A sum of squares for the XY model in a field on a tree of seven sites

Each site has a spin ½ with Pauli matrices X, Y, Z, and a string is a product of these. Enclose the lowest eigenvalue E₀ of
  (a) H = 3X₁X₂ + 3X₂X₃ + 3X₂X₄ + 3X₄X₅ + 3X₅X₆ + 3X₅X₇ − Y₁Y₂ − Y₂Y₃ − Y₂Y₄ − Y₄Y₅ − Y₅Y₆ − Y₅Y₇ − 5Z₁ − 5Z₂ − 5Z₃ − 5Z₄ − 5Z₅ − 5Z₆ − 5Z₇
  (b) H = −3X₁X₂ − 3X₂X₃ − 3X₂X₄ − 3X₄X₅ − 3X₅X₆ − 3X₅X₇ − Y₁Y₂ − Y₂Y₃ − Y₂Y₄ − Y₄Y₅ − Y₅Y₆ − Y₅Y₇ − X₁ − X₂ − X₃ − X₄ − X₅ − X₆ − X₇

Bounds are rounded outwards (lower ones down, upper ones up). Unless stated otherwise, percentages come from the rounded numbers as printed.

(a) Giving each term its own lowest eigenvalue, E₀ ≥ −59. The aim is to write the energy as a constant plus squares A†A, whose means cannot be negative. H is unchanged by the site permutations (1 6 3 7)(2 5) and (1 3). Average the ground state over the group that these generate, and write ≃ between operators that then have equal means. Then H ≃ 12X₁X₂ + 6X₂X₄ − 4Y₁Y₂ − 2Y₂Y₄ − 20Z₁ − 10Z₂ − 5Z₄. In A†A, two strings with real coefficients leave a cross term only if they commute, and a relative factor i reverses that. Take
  A₁ = 5 + 2X₂X₄ − 2Y₄Y₅ − 4Z₄
    A₁² = 49 + 20X₂X₄ − 20Y₄Y₅ − 40Z₄ ≃ 49 + 20X₂X₄ − 20Y₂Y₄ − 40Z₄
  A₂ = 10 + 4X₄X₅ − Z₄ − 10Z₅ − 4iX₅Y₆ − 4iY₅X₇
    A₂†A₂ = 249 + 80X₄X₅ − 20Z₄ − 200Z₅ + 32X₄Z₅X₇ + 20Z₄Z₅ − 80Y₅Y₆ + 80X₅X₇ ≃ 249 + 80X₂X₄ − 20Z₄ − 200Z₂ + 32X₁Z₂X₄ + 20Z₂Z₄ − 80Y₁Y₂ + 80X₁X₂
  A₃ = 5 + 2X₂X₃ − 5Z₃ + iY₂X₄ − iX₂Y₄
    A₃†A₃ = 56 + 20X₂X₃ − 50Z₃ − 4Z₂X₃X₄ − 2Z₂Z₄ ≃ 56 + 20X₁X₂ − 50Z₁ − 4X₁Z₂X₄ − 2Z₂Z₄
Let W = 2A₁² + A₂†A₂ + 8A₃†A₃, and compare it with the energy term by term:
operator | coefficient in W | in 20H
X₁X₂ | 80 + 8·20 = 240 | 240
X₂X₄ | 2·20 + 80 = 120 | 120
Y₁Y₂ | −80 | −80
Y₂Y₄ | 2·(−20) = −40 | −40
Z₁ | 8·(−50) = −400 | −400
Z₂ | −200 | −200
Z₄ | 2·(−40) − 20 = −100 | −100
X₁Z₂X₄ | 32 + 8·(−4) = 0 | 0
Z₂Z₄ | 20 + 8·(−2) = 4 | 0
1 | 2·49 + 249 + 8·56 = 795 | 0
So 20H ≃ W − 795 − 4Z₂Z₄. As ⟨W⟩ ≥ 0 and no string's mean exceeds 1 in size, E₀ ≥ (−795 − 4)/20 = −39.95.

For an upper bound, take these blocks side by side (unnormalized, with Z = 1 on ↑):
  5|↑↑↑⟩ − |↑↓↓⟩ − |↓↓↑⟩ on sites 1, 2 and 3, with ⟨Z₁⟩ = ⟨Z₃⟩ = 25/27, ⟨X₂⟩ = ⟨Y₂⟩ = 0, ⟨Z₂⟩ = 23/27, ⟨X₁X₂⟩ = ⟨X₂X₃⟩ = −10/27, ⟨Y₁Y₂⟩ = ⟨Y₂Y₃⟩ = 10/27
  |↑⟩ on site 4, with ⟨X₄⟩ = ⟨Y₄⟩ = 0, ⟨Z₄⟩ = 1
  5|↑↑↑⟩ − |↓↑↓⟩ − |↓↓↑⟩ on sites 5, 6 and 7, with ⟨X₅⟩ = ⟨Y₅⟩ = 0, ⟨Z₅⟩ = 23/27, ⟨Z₆⟩ = ⟨Z₇⟩ = 25/27, ⟨X₅X₆⟩ = ⟨X₅X₇⟩ = −10/27, ⟨Y₅Y₆⟩ = ⟨Y₅Y₇⟩ = 10/27
A term's mean is the product of its parts' means in the blocks. This gives ⟨H⟩ = 3·(−10/27) + 3·(−10/27) + 3·(−10/27) + 3·(−10/27) − 10/27 − 10/27 − 10/27 − 10/27 − 5·(25/27) − 5·(23/27) − 5·(25/27) − 5 − 5·(23/27) − 5·(25/27) − 5·(25/27) = −1025/27 ≤ −37.9629.

Hence −39.95 ≤ E₀ ≤ −37.9629, a gap of 5.2% of the trial energy's depth below the spectrum's mean (at 0). Numerically (uncertified) E₀ ≈ −39.4541, so the upper bound has 75% of the slack. Of the unrounded lower bound's slack in the ground state, in shares rounded to add up, the squares in turn hold 23%, 27%, 42%, and the leftover terms 8%.

(b) Term by term, E₀ ≥ −31. Average as before. Then H ≃ −12X₁X₂ − 6X₂X₄ − 4Y₁Y₂ − 2Y₂Y₄ − 4X₁ − 2X₂ − X₄. Take
  A₁ = 6X₂ − 6X₄ − iZ₁Y₂
    A₁†A₁ = 73 − 72X₂X₄ + 12Z₁Z₂
  A₂ = 4 − 2X₁X₂ − X₂X₃ − 6Y₂Y₃ − 5iY₂Z₃
    A₂†A₂ = 82 − 16X₁X₂ − 8X₂X₃ − 48Y₂Y₃ + 4X₁X₃ − 20X₁Z₂Z₃ − 12Z₂Z₃ − 60X₃ ≃ 82 − 24X₁X₂ − 48Y₁Y₂ + 4X₁X₃ − 20Z₁Z₂X₃ − 12Z₁Z₂ − 60X₁
  A₃ = 6 − 5X₁X₂ − Y₂Y₄ − X₂ + iY₂Z₃
    A₃†A₃ = 64 − 60X₁X₂ − 12Y₂Y₄ − 12X₂ + 10X₁ + 10X₁Z₂Z₃ + 2Z₂Z₃ ≃ 64 − 60X₁X₂ − 12Y₂Y₄ − 12X₂ + 10X₁ + 10Z₁Z₂X₃ + 2Z₁Z₂
Let W = 2A₁†A₁ + 3A₂†A₂ + 6A₃†A₃:
operator | in W | in 36H
X₁X₂ | 3·(−24) + 6·(−60) = −432 | −432
X₂X₄ | 2·(−72) = −144 | −216
Y₁Y₂ | 3·(−48) = −144 | −144
Y₂Y₄ | 6·(−12) = −72 | −72
X₁ | 3·(−60) + 6·10 = −120 | −144
X₂ | 6·(−12) = −72 | −72
X₄ | 0 | −36
Z₁Z₂ | 2·12 + 3·(−12) + 6·2 = 0 | 0
X₁X₃ | 3·4 = 12 | 0
Z₁Z₂X₃ | 3·(−20) + 6·10 = 0 | 0
1 | 2·73 + 3·82 + 6·64 = 776 | 0
So 36H ≃ W − 776 − 72X₂X₄ − 24X₁ − 36X₄ − 12X₁X₃. Thus E₀ ≥ (−776 − 72 − 24 − 36 − 12)/36 = −230/9 ≥ −25.5556.

For an upper bound, take these blocks side by side:
  4|↑↑↑⟩ + 5|↑↑↓⟩ + 5|↑↓↑⟩ + 5|↑↓↓⟩ + 5|↓↑↑⟩ + 5|↓↑↓⟩ + 5|↓↓↑⟩ + 4|↓↓↓⟩ on sites 1, 2 and 3, with ⟨X₁⟩ = ⟨X₂⟩ = ⟨X₃⟩ = ⟨X₁X₂⟩ = ⟨X₂X₃⟩ = 90/91, ⟨Y₂⟩ = 0, ⟨Y₁Y₂⟩ = ⟨Y₂Y₃⟩ = 10/91
  |↑⟩ + |↓⟩ on site 4, with ⟨X₄⟩ = 1, ⟨Y₄⟩ = 0
  4|↑↑↑⟩ + 5|↑↑↓⟩ + 5|↑↓↑⟩ + 5|↑↓↓⟩ + 5|↓↑↑⟩ + 5|↓↑↓⟩ + 5|↓↓↑⟩ + 4|↓↓↓⟩ on sites 5, 6 and 7, with ⟨X₅⟩ = ⟨X₆⟩ = ⟨X₇⟩ = ⟨X₅X₆⟩ = ⟨X₅X₇⟩ = 90/91, ⟨Y₅⟩ = 0, ⟨Y₅Y₆⟩ = ⟨Y₅Y₇⟩ = 10/91
This gives ⟨H⟩ = −3·(90/91) − 3·(90/91) − 3·(90/91) − 3·(90/91) − 3·(90/91) − 3·(90/91) − 10/91 − 10/91 − 10/91 − 10/91 − 90/91 − 90/91 − 90/91 − 1 − 90/91 − 90/91 − 90/91 = −2291/91 ≤ −25.1758.

Hence −25.5556 ≤ E₀ ≤ −25.1758, a gap of 1.5% of the trial energy's depth below the spectrum's mean (at 0). Numerically E₀ ≈ −25.3422, so the lower bound has 56% of the slack. The squares hold 25%, 25%, 22%, and the leftover terms 28%.